The Lipkin–Meshkov–Glick model with 80 fermions: bounds from sums of squares

80 fermions occupy two 80-fold levels a distance 30 apart, in the multiplet of largest quasi-spin. They have the pair-scattering term −(S₊² + S₋²)/2 and an exchange term −0.5 (S_x² + S_y²). On the 81 states of S = 40, with [S_x, S_y] = iS_z,
H = −1.5 S_x² + 0.5 S_y² + 30 S_z.
Bound the lowest eigenvalue E.

Bounds are rounded outwards (lower ones down, upper ones up). Gaps and percentages come from the printed numbers, unless stated otherwise.

A coherent state along the unit vector n has ⟨S_x²⟩ = 1580 n_x² + 20, so ⟨H⟩ = −2370 n_x² + 790 n_y² + 1200 n_z − 20. At n = (√0.935991, 0, −0.253), E ≤ −2541.89. At the unrounded minimum the curvatures of ⟨H⟩/S are 110.9 and 158.0, so harmonic fluctuations would lower its −2541.899 by (√158.0 − √110.9)²/4, to −2542.938 (uncertified). With m the projection on the unrounded best n, the states m = 39 and 38 lie 134 and 266 above m = 40, and |⟨40|H|38⟩| ≈ 16.8. Mixing m ≥ 38 gives E ≤ −2542.951 and m ≥ 36 gives E ≤ −2542.966.

Berezin–Lieb. H is an integral over coherent-state projectors, which resolve the identity, of a function found by S_x → 41 n_x and S_x² → 41·41.5 n_x² − 20.5. So E is at least that function's minimum on the sphere. The function is −2552.25 n_x² + 850.75 n_y² + 1230 n_z + 20.5. Adding 2552.25 (n² − 1) and completing squares, E ≥ 20.5 − 2552.25 − 615²/2552.25 ≥ −2679.95.

Real squares. Adding 1.5 times the Casimir S_x² + S_y² + S_z² = 1640 gives H + 2460 = 2 S_y² + 1.5 S_z² + 30 S_z. Completing each square, E ≥ −2460 − 15²/1.5 ≥ −2610.00. Equality would need the sharp values S_y = 0 and S_z = −10, against ΔS_x ΔS_y ≥ |⟨S_z⟩|/2 = 5.

Complex squares are positive too, and bring in the commutators:
A = 0.00002 S_x − 0.006 iS_y, A†A = 0.0000000004 S_x² + 0.000036 S_y² + 0.00000012 S_z,
B = 1.50002 S_z + 14.997, B†B = 2.2500600004 S_z² + 44.99159988 S_z + 224.910009.
With 1.50002 times the Casimir,
H + 2460.0328 = 0.00002 S_x² + 2.00002 S_y² + 1.50002 S_z² + 30 S_z = A†A/0.00002 + B†B/1.50002 + r S_y² − 14.997²/1.50002,
where r = 2.00002 − 0.006²/0.00002 ≈ 0.20 > 0. So E ≥ −2460.0328 − 14.997²/1.50002 ≥ −2609.98.

Diagonalization gives E ≤ −2542.96632, which is about 1.07 below the best coherent state's −2541.899. Gaps are shares of that 1.07. The ground state's unrounded moments give ⟨A†A/0.00002⟩ ≈ 30, ⟨B†B/1.50002⟩ ≈ 34 and ⟨r S_y²⟩ ≈ 3.3. The harmonic estimate is too high by 2.6%. The best sums of squares of polynomials of degree d in the spin give these bounds, beside the (uncertified) moments of their dual solutions. Each row has its own certificate, which isn't printed, so d = 1 can beat the rounded squares above.
d | operators | E ≥ | gap | ⟨S_x²⟩ | ⟨S_y²⟩ | ⟨S_z²⟩ | ⟨S_z⟩ | time
1 | 4 | −2609.96755 | 6262% | 1540.03 | 0.02 | 99.95 | −10.00 | 20 ms
2 | 9 | −2543.01890 | 4.9% | 1497.78 | 16.58 | 125.64 | −10.15 | 60 ms
3 | 16 | −2542.96633 | 0.00093% | 1497.84 | 16.71 | 125.45 | −10.15 | 0.2 s
exact | – | −2542.96633 | – | 1497.84 | 16.71 | 125.45 | −10.15 | –

For other spins, with the linear terms multiplied by S/40, the energy, that scale and each method's gap are below. The row S = 40 uses the figures above, and the others unrounded ones.
S | E ≤ | scale | Berezin–Lieb | real squares | d = 1 | d = 2
10 | −157.65 | 0.288 | 12335% | 5799% | 5789% | 22%
20 | −634.00 | 0.547 | 12682% | 6123% | 6117% | 10%
40 | −2542.96 | 1.07 | 12802% | 6265% | 6262% | 4.9%
80 | −10185.88 | 2.11 | 12899% | 6356% | 6354% | 2.4%